Where Temple's bound loses for ¹Σ⁺, ³Σ⁺ and ³Π in FH⁸⁺ at R = 1.25 bohr

Two electrons move in the continuum around fixed nuclei: F and H are a distance R apart, where R = 1.25. In atomic units Ĥ = h₁ + h₂ + 1/r₁₂, with h = −∇²/2 − 9/r_F − 1/r_H. Energies omit the nuclear repulsion, 9/1.25 = 7.2. The point group is C∞v, of whose rotations about the z axis only multiples of 45° are used to sort the states. In each of the sectors ¹Σ⁺ (totally symmetric), ³Σ⁺ and ³Π (transforming like x), the levels are E₀ ≤ E₁ ≤ …, with each multiplet counted once. How is a trial function's residual spread over kinetic energy, and what does weighting it gain?

Bounds are rounded outwards (lower ones and ρ down, upper ones up), and gaps and percentages come from the printed numbers. Gaps, w and w·m are rounded up, and shares of ‖r‖² down.

Certified lower bounds on the levels of h include −41.308 (1σ), −11.198 (2σ), −10.891 (1π), −10.749 (3σ), −6.068 (4σ), −5.363 (2π) and −5.024 (3π). Their sums bound the levels of Ĥ, as the repulsion is positive. Bazley's projection, 1/r₁₂ ≥ (Q r₁₂ Q)⁻¹ with Q spanned by the pairs of 43 orbitals, restores part of it:

sector | some low configurations without repulsion | Bazley's E₀ ≥ | Bazley's E₁ ≥
¹Σ⁺ | (1σ)² −82.616, 1σ 2σ −52.506, 1σ 3σ −52.057 | −77.511 | −50.530
³Σ⁺ | 1σ 2σ −52.506, 1σ 3σ −52.057, 1σ 4σ −47.376 | −50.767 | −50.241
³Π | 1σ 1π −52.199, 1σ 2π −46.671, 1σ 3π −46.332 | −50.252 | −45.723

For a normalized ψ of K symmetrized correlated Gaussians, λ = ⟨Ĥ⟩ is an upper bound and r = (Ĥ − λ)ψ is the residual. If λ < ρ ≤ E₁, then (Ĥ − E₀)(Ĥ − ρ) ≥ 0, which gives Temple's E₀ ≥ λ − ‖r‖²/(ρ − λ). Even with half its kinetic energy, h is certified to stay above −84. So with T the electrons' kinetic energy and any s > 0, Ĥ + c ≥ (T + s)/2 for c = 168 + s/2. Dividing the product by Ĥ + c discounts the residual's short wavelengths, and gives the weighted bound E₀ ≥ λ − μ(ρ + c)/(ρ − λ) for a certified μ ≥ 2⟨r|(T + s)⁻¹|r⟩. Both norms are rounded up far enough to cover the rounding of λ.

Both norms come from m(t) = ⟨r|exp(−tT)|r⟩, in which kinetic energies above about 1/t are damped: ‖r‖² = m(0), and μ must be at least 2∫exp(−st)m(t)dt over t > 0. That integrand is convex, so trapezoids overestimate it, and any μ ≥ Σ w·m will do. The weight w is exp(−st) times the lengths of the intervals beside t, with 2/s for the unbounded one. Each sector's first table has m for several bases, and that sum for the largest, all rounded up. Its second compares some smaller bases' gaps with their error, estimated by the height δ of their λ above the best one.

¹Σ⁺ has ρ = −50.53, s = 50 and c = 193:

t | m, K = 4 | m, K = 16 | m, K = 64 | w | w·m
0 | 2250 | 316 | 41.2 | 1.00×10⁻⁸ | 4.12×10⁻⁷
1×10⁻⁸ | not computed | not computed | 16.0 | 5.00×10⁻⁸ | 8.00×10⁻⁷
5×10⁻⁸ | not computed | not computed | 4.29 | 1.90×10⁻⁷ | 8.16×10⁻⁷
2×10⁻⁷ | not computed | not computed | 0.796 | 9.50×10⁻⁷ | 7.57×10⁻⁷
1×10⁻⁶ | not computed | 93.4 | 0.156 | 4.80×10⁻⁶ | 7.49×10⁻⁷
5×10⁻⁶ | not computed | 23.9 | 0.0379 | 1.90×10⁻⁵ | 7.21×10⁻⁷
2×10⁻⁵ | 1250 | 8.17 | 0.0119 | 9.50×10⁻⁵ | 1.14×10⁻⁶
0.0001 | 552 | 2.44 | 0.00241 | 0.000478 | 1.16×10⁻⁶
0.0005 | 105 | 0.418 | 0.000423 | 0.00186 | 7.87×10⁻⁷
0.002 | 25.2 | 0.0818 | 9.53×10⁻⁵ | 0.00860 | 8.20×10⁻⁷
0.01 | 2.74 | 0.0143 | 1.31×10⁻⁵ | 0.0292 | 3.83×10⁻⁷

The sum is at most 8.55×10⁻⁶. With μ = 8.55×10⁻⁶ and λ = −77.1320531 the gap is 8.55×10⁻⁶·142.47/26.6020531 ≤ 0.0000458, against Temple's 41.2/26.6020531 ≤ 1.55. So E₀ ∈ [−77.1320989, −77.1320531].

K | λ | δ | ‖r‖² | μ | Temple gap/δ | weighted gap/δ
1 | −69.737 | 7.40 | 3780 | 13.6 | 27 | 14
2 | −75.423 | 1.71 | 3310 | 3.65 | 78 | 12
4 | −76.729 | 0.403 | 2250 | 0.923 | 213 | 12
8 | −77.103 | 0.0291 | 736 | 0.0719 | 952 | 13
16 | −77.1301 | 0.00195 | 316 | 0.00508 | 6092 | 14

³Σ⁺ has ρ = −50.25, s = 50 and c = 193:

t | m, K = 8 | m, K = 32 | m, K = 128 | w | w·m
0 | 617 | 156 | 36.2 | 2.00×10⁻⁷ | 7.24×10⁻⁶
2×10⁻⁷ | not computed | not computed | 1.96 | 1.00×10⁻⁶ | 1.96×10⁻⁶
1×10⁻⁶ | not computed | 39.7 | 0.331 | 4.80×10⁻⁶ | 1.59×10⁻⁶
5×10⁻⁶ | not computed | 13.1 | 0.115 | 1.90×10⁻⁵ | 2.19×10⁻⁶
2×10⁻⁵ | 133 | 5.26 | 0.0516 | 9.50×10⁻⁵ | 4.91×10⁻⁶
0.0001 | 35.9 | 1.59 | 0.0179 | 0.000478 | 8.56×10⁻⁶
0.0005 | 14.2 | 0.433 | 0.00559 | 0.00186 | 1.04×10⁻⁵
0.002 | 3.68 | 0.133 | 0.00178 | 0.00860 | 1.54×10⁻⁵
0.01 | 0.587 | 0.0250 | 0.000245 | 0.0292 | 7.16×10⁻⁶

The sum is at most 5.95×10⁻⁵. With μ = 5.95×10⁻⁵ and λ = −50.7476 the gap is 5.95×10⁻⁵·142.75/0.4976 ≤ 0.0171, against Temple's 36.2/0.4976 ≤ 72.8. So E₀ ∈ [−50.7647, −50.7476].

K | λ | δ | ‖r‖² | μ | Temple gap/δ | weighted gap/δ
4 | −50.502 | 0.246 | 934 | 0.219 | 15066 | 504
8 | −50.637 | 0.111 | 617 | 0.118 | 14363 | 392

³Π has ρ = −45.73, s = 50 and c = 193 (its Gaussians also reach ³Φ, which Bazley's bound puts above −43.908):

t | m, K = 8 | m, K = 32 | m, K = 128 | w | w·m
0 | 740 | 83.9 | 36.1 | 5.00×10⁻⁸ | 1.81×10⁻⁶
5×10⁻⁸ | not computed | not computed | 9.68 | 2.00×10⁻⁷ | 1.94×10⁻⁶
2×10⁻⁷ | not computed | not computed | 2.64 | 9.50×10⁻⁷ | 2.51×10⁻⁶
1×10⁻⁶ | not computed | 9.82 | 0.492 | 4.80×10⁻⁶ | 2.37×10⁻⁶
5×10⁻⁶ | not computed | 3.11 | 0.121 | 1.90×10⁻⁵ | 2.30×10⁻⁶
2×10⁻⁵ | 241 | 0.883 | 0.0441 | 9.50×10⁻⁵ | 4.19×10⁻⁶
0.0001 | 57.3 | 0.207 | 0.0152 | 0.000478 | 7.27×10⁻⁶
0.0005 | 11.3 | 0.0527 | 0.00412 | 0.00186 | 7.67×10⁻⁶
0.002 | 3.14 | 0.0127 | 0.000935 | 0.00860 | 8.05×10⁻⁶
0.01 | 0.546 | 0.00236 | 0.000170 | 0.0292 | 4.97×10⁻⁶

The sum is at most 4.31×10⁻⁵. With μ = 4.31×10⁻⁵ and λ = −50.22794 the gap is 4.31×10⁻⁵·147.27/4.49794 ≤ 0.00142, against Temple's 36.1/4.49794 ≤ 8.03. So E₀ ∈ [−50.22936, −50.22794].

K | λ | δ | ‖r‖² | μ | Temple gap/δ | weighted gap/δ
2 | −48.479 | 1.75 | 1850 | 2.72 | 385 | 83
4 | −49.788 | 0.440 | 1350 | 0.791 | 756 | 65
8 | −50.171 | 0.0569 | 740 | 0.130 | 2928 | 76

At most 2.72 m(t) of ‖r‖² can lie at kinetic energies T < 1/t, so the rest lies higher. That share is shown for the largest basis, using a lower bound on its ‖r‖². The table also gives the factors by which the error and the two norms fall as K grows, and the enclosure's width relative to the ionization energy (the ion's ground energy, from a separate trial function, less this level's upper bound: −41.300 + 77.132 = 35.832 for ¹Σ⁺, −41.300 + 50.747 = 9.447 for ³Σ⁺, −41.300 + 50.227 = 8.927 for ³Π).

sector | share of ‖r‖² | K | δ falls by | μ by | ‖r‖² by | width | seconds for the largest basis
¹Σ⁺ | 1 − 2.72·4.29/41.1 ≥ 71% at T > 20000000 | 4 → 16 | 207 | 182 | 7.1 | 0.00013% | 4.4
³Σ⁺ | 1 − 2.72·1.96/36.1 ≥ 85% at T > 5000000 | 4 → 8 | 2.2 | 1.9 | 1.5 | 0.18% | 11
³Π | 1 − 2.72·2.64/35.9 ≥ 79% at T > 5000000 | 2 → 8 | 31 | 21 | 2.5 | 0.016% | 15